A bulk donor with Weyl spin–orbit coupling, in a Zeeman field

In effective atomic units, H = ½p² + 0.6σ·p − 0.05σ_z − 1/r, with Pauli matrices σ. Enclose E, the lowest level with J_z = L_z + σ_z/2 = 1/2, in the 3D continuum.

Bounds, including intermediate ones, are rounded outwards (lower ones down, upper ones up). Gaps and percentages come from the printed numbers.

Without the attraction, H₀ has the lowest band ½p² − √((0.6p_x)² + (0.6p_y)² + (0.6p_z − 0.05)²). At its minimum the spin lies along the field, and the energy is E₀ = −0.6²/2 − 0.05 = −0.23.

Absorbing the coupling into a matrix gauge field costs at most (0.36 + 0.36 + 0.36)/2, so the diamagnetic inequality gives E ≥ −0.5 − 0.54 − 0.05 = −1.09. Giving 0.31p² to the attraction puts its lowest level in this sector, n = 1, at −0.5/0.62. Then the band of H₀ − 0.31p² starts at −0.6²/0.76 − 0.05 = −199/380. Together, E ≥ −1.3302. From above, the trial function e^(−λr) with nℓ, m, spin = 1s, 0, ↑ has ⟨H⟩ = 0.5λ² − λ − 0.05, and λ = 1 gives E ≤ −0.55.

To prove E ≥ ε, show that H − ε has no negative eigenvalue. For a share t of the kinetic energy, write H − ε = [t(p² + λ²)/2 − 1/r] + W. The bracket is diagonal in the Sturmians, which are Coulomb functions with the common exponent λ and ⟨1/r⟩ = 1, here times i^ℓ. Its entries are tλn − 1, with n = radial nodes + ℓ + 1, so only the first few are negative. If W ≥ 0, then W ≥ WP(PWP)⁻¹PW for any projector P (Aronszajn), and with P on a few Sturmians that leaves a finite matrix. For one function φ, with w = ⟨s, Wφ⟩ on each Sturmian s, the determinant changes sign, so that one negative eigenvalue is lifted, if ⟨φ, Wφ⟩ + Σw²/(tλn − 1) < 0. Sturmians left out of a table have w = 0.

Take t = 0.593, λ = 1.3 and ε = −0.998. Then the band of H₀ − 0.2965p² starts at −0.6²/0.814 − 0.05 ≥ −0.49227. That is at least ε + tλ²/2 = −0.496915, so W ≥ 0. For the single Sturmian φ with nℓ, m, spin = 1s, 0, ↑,
  Wφ = [0.5291/r + 0.153 + 0.6σ·p − 0.05σ_z]φ.
The table has each operator's element between s and φ at λ = 1. By scaling, w is their sum with the weights 0.153/1.3 ≈ 0.117692, 0.6 and −0.05/1.3 ≈ −0.0384615, plus 0.5291 for s = φ.
s (nℓ, m, spin) | overlap | σ·p | σ_z | w | tλn − 1 | w²/(tλn − 1)
1s, 0, ↑ | 1 | 0 | 1 | 0.60833 | −0.2291 | −1.6153
2s, 0, ↑ | −√2/2 | 0 | −√2/2 | −0.056024 | 0.5418 | 0.00579
2p, 1, ↓ | 0 | −1 | 0 | −0.60000 | 0.5418 | 0.66445
2p, 0, ↑ | 0 | √2/2 | 0 | 0.42426 | 0.5418 | 0.33222
The last column and ⟨φ, Wφ⟩ = 0.60833 add up to −0.0045 < 0. That lifts the bracket's only negative entry, so E ≥ −0.998.

A mixture φ = Σ c·s does better, at t = 0.55, λ = 1.3 and ε = −0.929. Then the band of H₀ − 0.275p² starts at −0.6²/0.9 − 0.05 = −0.45. That covers ε + tλ²/2 = −0.46425. With ⟨X⟩ for ⟨s, Xφ⟩ at λ = 1.3,
  w = ⟨s, Wφ⟩ = 0.585·n·c + 0.084⟨1⟩ + 0.6⟨σ·p⟩ − 0.05⟨σ_z⟩.
s (nℓ, m, spin) | c | ⟨1⟩ | ⟨σ·p⟩ | ⟨σ_z⟩ | w | tλn − 1 | w²/(tλn − 1)
1s, 0, ↑ | 20 | 15.385 | −10.536 | 15.385 | 5.901 | −0.285 | −122.2
2s, 0, ↑ | 0 | −9.936 | 0 | −9.936 | −0.3378 | 0.43 | 0.27
2p, 1, ↓ | 7 | 10.769 | −20.577 | −10.769 | −2.713 | 0.43 | 17.12
2p, 0, ↑ | −5 | −7.692 | 14.55 | −7.692 | 2.618 | 0.43 | 15.94
3s, 0, ↑ | −1 | −2.308 | 6.083 | −2.308 | 1.816 | 1.145 | 2.880
3p, 1, ↓ | 0 | −5.385 | 0 | 5.385 | −0.7216 | 1.145 | 0.45
3p, 0, ↑ | 0 | 3.846 | 0 | 3.846 | 0.1308 | 1.145 | 0.015
3d, 1, ↓ | 0 | 0 | 0.07107 | 0 | 0.04264 | 1.145 | 0.0016
3d, 0, ↑ | 0 | 0 | −0.05803 | 0 | −0.03482 | 1.145 | 0.0011
4s, 0, ↑ | 0 | 1.332 | 0 | 1.332 | 0.04529 | 1.86 | 0.0011
4p, 1, ↓ | 0 | 0 | 1.826 | 0 | 1.096 | 1.86 | 0.65
4p, 0, ↑ | 0 | 0 | −1.291 | 0 | −0.7746 | 1.86 | 0.32
Here Σ cw = 84.12 and the last column sums to −84.55. Their total is negative, so E ≥ −0.929.

Now P takes all Sturmians with n ≤ N. The upper bound is Rayleigh–Ritz's in the same shells, with its own λ, and both are checked in interval arithmetic.
N | functions | λ | t | lower | upper | gap/binding | seconds, given λ
1 | 1 | 1.4 | 0.55 | −1.000 | −0.55 | 0.65 | 0.009
2 | 4 | 1.3 | 0.56 | −0.9329 | −0.911 | 0.031 | 0.009
3 | 9 | 1.3 | 0.556 | −0.92616 | −0.9236 | 0.0037 | 0.01
5 | 25 | 1.3 | 0.55 | −0.9254507 | −0.925436 | 2.1e-5 | 0.01
7 | 49 | 1.3 | 0.55 | −0.925446304 | −0.925446234 | 1.0e-7 | 0.01
λ and t are only roughly tuned in each row, so a row can do worse than an earlier bound. The binding energy obeys 0.695446234 ≤ E₀ − E ≤ 0.695446304, and relative gaps use its lower end. The earlier lower bounds fall short of the best upper one by 24% (diamagnetic inequality), 58% (shared kinetic energy), 10% (one-function projection) and 0.51% (mixture).

Perturbation theory from −1/2 adds −0.05 at first order, and −0.54 (ℓ = 1) at second order. Its total, −1.090, is below the best lower bound by 24% of the binding energy.

Keeping only the lowest angular momenta, at N = 5 and the same λ, with t searched afresh:
max ℓ | its weight in ψ at N = 7 (uncertified) | lower | upper
0 | 0.7239 | −0.988 | −0.54
1 | 0.2757 | −0.925525 | −0.92512
2 | 3.9e-4 | −0.9254508 | −0.925435
3 | 3.2e-7 | −0.9254507 | −0.925436

The best Ritz function's moments (uncertified), with the first trial's in brackets, are ⟨1/r⟩ ≈ 1.14 (1.00), ⟨r⟩ ≈ 1.27 (1.50), ⟨σ·p⟩ ≈ −1.07 (0) and ⟨σ_z⟩ ≈ 0.669 (1.00).

Other levels, bounded the same way:
sector | level | lower | upper | level − E ≥ | ≤
J_z = −1/2 | 1 | −0.86484 | −0.86481 | 0.06060 | 0.06064
J_z = 3/2 | 1 | −0.50456 | −0.50455 | 0.42088 | 0.42090
J_z = −3/2 | 1 | −0.47460 | −0.47459 | 0.45084 | 0.45086

Varying the Zeeman field:
Zeeman field | E₀ | binding at least | at most
0 | −0.18 | 0.71343 | 0.71345
0.025 | −0.205 | 0.70405 | 0.70408
0.05 | −0.23 | 0.69544 | 0.69545
0.1 | −0.28 | 0.68013 | 0.68016
0.2 | −0.38 | 0.65562 | 0.65564